A one-dimensional cluster A₂B₂ with contact forces

The real line holds two bosons A of mass 5 and two bosons B of mass 2. H = Σpᵢ²/2mᵢ + Σgᵢⱼδ(xᵢ − xⱼ) over six pairs (ħ = 1), where g(AA) = −3, g(AB) = −1 and g(BB) = −3. Is A₂B₂ stable, and where is the bottom E of its spectrum?

Decimal bounds, including those on the margin of stability, are rounded outwards (lower ones down, upper ones up). Percentages come from the printed bounds.

A pair of reduced mass μ has the cusp exp(−κ|x|), with κ = −μg: κ(AA) = 3 × 5/2 = 15/2, κ(AB) = 1 × 10/7 = 10/7 and κ(BB) = 3 × 1 = 3. So A₂ is bound at −½ × 15/2 × 3 = −45/4, AB is bound at −½ × 10/7 × 1 = −5/7 and B₂ is bound at −½ × 3 × 3 = −9/2.

Hall–Post: the internal kinetic energy is the sum of the pairs' relative ones with weights (mᵢ + mⱼ)/14, and each weight divides that pair's energy. That gives E ≥ −(45/4)/(5/7) − 4 × (5/7)/(1/2) − (9/2)/(2/7) = −521/14 ≥ −37.2143.

Barta: E is at least the least Hψ/ψ of any positive ψ. The product ψ of the six cusps cancels every δ, and decays in each gap at the rate a = Σκ of the pairs spanning it. With vᵢ = −∂ᵢ ln ψ/mᵢ, the four orderings up to reflection have
ordering | a | v | Hψ/ψ = −Σ½mv² | probability
AABB | 145/14, 40/7, 41/7 | −29/14, 13/14, −1/14, 41/14 | −4205/392 − 845/392 − 1/196 − 1681/196 = −601/28 | 0.5189
ABAB | 145/14, 187/14, 41/7 | −29/14, −3/2, 3/2, 41/14 | −4205/392 − 9/4 − 45/8 − 1681/196 = −761/28 | 0.2220
ABBA | 145/14, 187/14, 145/14 | −29/14, −3/2, 3/2, 29/14 | −4205/392 − 9/4 − 9/4 − 4205/392 = −5087/196 | 0.0628
BAAB | 41/7, 187/14, 41/7 | −41/14, −3/2, 3/2, 41/14 | −1681/196 − 45/8 − 45/8 − 1681/196 = −5567/196 | 0.1963
The least value, in BAAB, proves E ≥ −5567/196 ≥ −28.4031. The probabilities go as 1/Πa, halved for ABBA and BAAB with no separate mirror image, and averaging with their unrounded values gives E ≤ −24.3767.

The v need not be a gradient. Squaring ∂ᵢ + mᵢvᵢ proves E ≥ −max Σ½mv² whenever the separation speeds of two neighbours, before and after their exchange, add up to at least −2g: 6 for AA, 2 for AB and 6 for BB. The optimum rounds to this, with v reversed and negated in mirror images.
ordering | v | Σ½mv²
AABB | −2.21, 0.79, 0.29, 3.29 | 24.6787
ABAB | −2.05, −1.14, 1.36, 2.85 | 24.55235
ABBA | −2.01, −1.5, 1.5, 2.01 | 24.7005
BAAB | −2.59, −1.5, 1.5, 2.59 | 24.6662
In AABB, for instance, AA has 2 × 3 = 6, AB has −0.5 + 2.5 = 2 with ABAB and BB has 2 × 3 = 6. Hence E ≥ −24.7005.

For an upper bound, let the rate in a gap depend freely on the two groups that it separates: a = 10.6 for A–AB₂, 5.9 for B–A₂B, 6.5 for A₂–B₂ and 13.1 for AB–AB.
ordering | probability, rounded to sum to 1 | v | Σ½mv² | contacts Σga
AABB | 0.4808 | −2.12, 0.82, 0.3, 2.95 | 21.71 | −31.8 − 6.5 − 17.7 = −56
ABAB | 0.2385 | −2.12, −1.25, 1.44, 2.95 | 26.69 | −10.6 − 13.1 − 5.9 = −29.6
ABBA | 0.0664 | −2.12, −1.25, 1.25, 2.12 | 25.60 | −10.6 − 39.3 − 10.6 = −60.5
BAAB | 0.2143 | −2.95, −1.44, 1.44, 2.95 | 27.77 | −5.9 − 39.3 − 5.9 = −51.1
The unrounded entries give E ≤ −24.4971, and sums of 3, 8 and 24 such functions, with identical particles told apart and then symmetrized, give −24.5244, −24.5623 and −24.5733 (1.3 s).

Against E ≤ −24.5733, relative gaps are 51% for Hall–Post, 16% for Barta and 0.30% for the unrounded v, whose bound is −24.6458 (10 ms). Uncertified, the optimum's multipliers (and the trial state) give probability 0.436 (0.459) to AABB, 0.248 (0.240) to ABAB and 0.246 (0.231) to BAAB, the trial state's three likeliest orderings, while ⟨δ⟩ is 7.94 (7.93) for AA, 3.53 (3.53) for AB and 3.78 (3.75) for BB.

The same bound on the fragments gives thresholds of −63/4 for A₂ + B₂, at least −14.0260 for B + A₂B, at least −7.3050 for A + AB₂ and −10/7 for AB + AB. So A₂B₂ is stable, by at least 8.8233 and at most 8.8958, against A₂ + B₂.